A particle in a floor plan of 13 rectangles

· · · · A ·
B C D E F G
H I J K L ·
· · M · · ·

The columns are 1, 3, 4, 1, 4 and 2 wide, and the rows, from the top, 4, 2, 1 and 4 high. Bound the lowest eigenvalue λ of the continuum −∇² in the lettered region, with ψ = 0 on its walls. Where is the coarse lower bound's slack?

Bounds are rounded outwards (lower ones down, upper ones up). Gaps come from the printed bounds.

Enlarging the region lowers λ, so the enclosing 15×11 box gives λ ≥ π²(1/225 + 1/121) ≥ 0.1254. Rounding it into a disc of the same area 75 also lowers it (Faber–Krahn), so λ ≥ 2.4048²π/75 ≥ 0.2422. Along a wall-to-wall chord of length ℓ, the kinetic energy is at least π²/ℓ² per unit probability. Summed over the axis-parallel chords through a point, 1/ℓ² is 1/225 + 1/49 = 274/11025 in D and F; 1/169 + 1/49 = 218/8281 in J and L; 1/49 + 1/16 = 65/784 in A and M; 1/225 + 1/9 = 26/225 in B, C and E; 1/169 + 1/9 = 178/1521 in H, I and K; 1/225 + 1/4 = 229/900 in G. So λ ≥ 274π²/11025 ≥ 0.2452.

The inscribed 4×7 rectangle AFL gives λ ≤ 65π²/784 ≤ 0.8183. A better trial state mixes the normalized ground states of three rectangles, each extended by zero: u₁ on AFL (4×7, level 0.8183), u₂ on DJM (4×7, level 0.8183) and u₃ on BCDEFHIJKL (13×3, level 1.156). Where they overlap, (∫uᵢuⱼ, ∫∇uᵢ·∇uⱼ) is (0.159, 0.0416) for u₁u₃; (0.341, 0.0887) for u₂u₃. These are rounded to the safe side, and ψ = u₁ + 2u₂ + u₃ has ∫ψ² ≥ 7.682 and ∫|∇ψ|² ≤ 5.6855, so λ ≤ 0.7402.

Hersch's method gives each shared edge its own number p, and adds p∫ψ² over that edge to the energy on one side and −p∫ψ² on the other, which changes nothing in total. Each rectangle then separates into intervals with these Robin coefficients at their ends (∞ at walls), and λ is at least the lowest rectangle's level. The table gives each interval's two coefficients and its ground state, with rounded constants and coordinates measured within the rectangle, and adds up the exact levels, each rounded down.

rectangle | x ends: ground state | y ends: ground state | level ≥
A | (∞, ∞): sin(πx/4) | (−0.25, ∞): (4−y) | 0.616
B | (∞, −1.25): sinh(0.888x) | (1.24, ∞): sin(1.19(2−y)) | −0.789 + 1.412 = 0.623
C | (1.25, −0.52): sinh(0.498x + 0.42) | (0.27, ∞): sin(0.927(2−y)) | −0.248 + 0.859 = 0.611
D | (0.52, 0.11): sin(0.331x + 0.57) | (−0.11, ∞): sin(0.708(2−y)) | 0.109 + 0.501 = 0.610
E | (−0.11, −0.26): cosh(0.623x − 0.18) | (0.46, ∞): sin(1.00(2−y)) | −0.389 + 1.001 = 0.612
F | (0.26, 1.37): sin(0.446(4−x) + 0.31) | (0.83, 0.25): cos(0.642y − 0.91) | 0.198 + 0.412 = 0.610
G | (−1.37, ∞): sinh(1.36(2−x)) | (∞, ∞): sin(πy/2) | −1.845 + 2.467 = 0.622
H | (∞, −0.49): sin(1.18x) | (∞, −1.24): sinh(0.869y) | 1.382 − 0.756 = 0.626
I | (0.49, −1.13): cosh(1.13x + 0.46) | (∞, −0.27): sin(1.38y) | −1.280 + 1.896 = 0.616
J | (1.13, 0.69): sin(0.517x + 0.43) | (0.25, 0.11): cos(0.587y − 0.40) | 0.267 + 0.345 = 0.612
K | (−0.69, 0.07): cosh(0.912(1−x) + 0.077) | (∞, −0.46): sin(1.21y) | −0.832 + 1.455 = 0.623
L | (−0.07, ∞): sin(0.342(4−x)) | (∞, −0.83): sin(0.702y) | 0.117 + 0.492 = 0.609
M | (∞, ∞): sin(πx/4) | (∞, −0.25): y | 0.616

Hence λ ≥ 0.609, set by L. Subdividing tightens this. Each row below uses the optimal p on its grid for the lower bound, and Rayleigh–Ritz with piecewise biquadratic functions for the upper one. Graded parts grow as 1:3:5:… from both ends.

parts per side | numbers p | functions | lower | upper | gap/upper | time
1 | 16 | 33 | 0.613 | 0.681 | 10% | 7 ms
2 equal | 84 | 169 | 0.628 | 0.674 | 6.8% | 20 ms
4 equal | 376 | 753 | 0.646 | 0.669 | 3.4% | 40 ms
8 equal | 1584 | 3169 | 0.6568 | 0.6665 | 1.5% | 0.2 s
8 graded | 1584 | 3169 | 0.6610 | 0.6656 | 0.69% | 0.1 s
16 graded | 6496 | 12993 | 0.6640 | 0.6654 | 0.21% | 0.8 s

The certificate's 0.609 closes 87% of the gap between the chords' 0.2452 and the upper bound 0.6654.

With undivided rectangles, the best p makes all 13 levels equal, and their Lagrange multipliers act as probabilities. On the best trial state the 13 inequalities have a total slack of 0.6654 − 0.613 ≈ 0.052. The shares, uncertified, are:

rectangle | multiplier | trial probability | slack
M | 20.5% | 26.2% | 7.6%
J | 17.6% | 20.4% | 39.6%
D | 16.3% | 19.6% | 8.3%
F | 21.0% | 15.4% | 29.3%
A | 14.6% | 10.8% | 4.0%
E | 4.8% | 3.1% | 4.4%
C | 1.3% | 1.5% | 0.4%
L | 1.7% | 1.5% | 1.3%
K | 1.4% | 0.9% | 2.3%
I | 0.5% | 0.5% | 2.2%
G | 0.3% | 0.1% | 0.6%
the other two together | <0.1% | <0.1% | <0.1%